Proving the ground-state spin of a seven-site cluster with 13 bonds as a site energy varies

The seven sites have one orbital each, and the 13 bonds are 1–2–3–4–5–6, 1–5, 2–4, 2–6, 2–7, 3–5, 3–6, 3–7 and 5–7. The Hamiltonian is H = −t Σ hᵢⱼ + U Σ nᵢ↑nᵢ↓, where hᵢⱼ = Σσ (c†ᵢσ cⱼσ + h.c.) hops along a bond. Here t = 1 and U = 6, so energies are in units of t.

Let H(λ) be this Hamiltonian with the energy of site 1 raised by λ. E(S) is the finite model's lowest energy with seven electrons and total spin S. Which spin is lowest at each point of 3 ≤ λ ≤ 6?

Lower bounds are rounded down, intervals where the spin is proved are rounded inwards, and those that contain a crossing outwards. Percentages come from the printed intervals.

Values on a grid prove nothing in between, but each E is a minimum of functions linear in λ, and so is concave. It therefore lies above the chord through any two lower bounds, between their points, and below the straight line ⟨H(λ)⟩ of any one trial state, whose slope is that state's occupation of the shifted sites. The lower bounds below come from verified Cholesky factorizations (the numbers of multiplets are 784 for S = 1/2 and 392 for S = 3/2; 1.3 s in all), and the lines from the lowest state at each point, rounded upwards.

λ | E(1/2) ≥ | line above E(1/2) | E(3/2) ≥ | line above E(3/2) | other spins ≥
3 | −0.6739 | −3.4465 + 0.9243λ | −0.4079 | −3.0899 + 0.8941λ | 0.0126
4.5 | 0.6442 | −3.0504 + 0.8211λ | 0.7744 | −0.9237 + 0.3774λ | 0.9702
4.8 | 0.8789 | −1.0684 + 0.4058λ | 0.8787 | −0.6514 + 0.3188λ | 1.1037
4.9 | 0.9182 | −0.9522 + 0.3818λ | 0.9096 | −0.5657 + 0.3012λ | 1.1440
5 | 0.9553 | −0.8385 + 0.3588λ | 0.9389 | −0.4831 + 0.2845λ | 1.1823
6 | 1.2209 | 0.0743 + 0.1912λ | 1.1568 | 0.1705 + 0.1645λ | 1.4722

The lines above E(1/2) from λ = 3 and 4.5 meet at λ ≈ 3.8382, at a height of 0.1011. The nearest rival chord, under E(3/2), is at 0.2528 there and clears both ends too, so S = 1/2 on that whole interval. Between λ = 4.5 and 4.8, the chord under E(3/2) minus the line −3.0504 + 0.8211λ above E(1/2) goes from 0.12985 to −0.01218, which gives S = 1/2 from 4.5 up to 4.774. Between λ = 4.9 and 4.8, the chord under E(1/2) minus the line −0.5657 + 0.3012λ above E(3/2) goes from 0.00802 to −0.00116, which gives S = 3/2 from 4.9 down to 4.813. The points were chosen one at a time, each near the middle of a long stretch that was still open. Using every interval's chords and the lines from its two ends, they decide this much:

point added | proved | share of the range left open
3 and 6 | S = 1/2 on (3, 3.65); S = 3/2 on (5.87, 6) | 74%
5 | S = 1/2 on (3, 4.05); S = 3/2 on (4.98, 6) | 31%
4.5 | S = 1/2 on (3, 4.76); S = 3/2 on (4.96, 6) | 6.7%
4.9 | S = 1/2 on (3, 4.76); S = 3/2 on (4.88, 6) | 4.0%
4.8 | S = 1/2 on (3, 4.787); S = 3/2 on (4.8, 6) | 0.43%

The doublet and the quartet cross somewhere in 4.787 ≤ λ ≤ 4.800. At λ = 4.8 their lines' slopes are 0.4058 and 0.3188, so raising λ favours the quartet.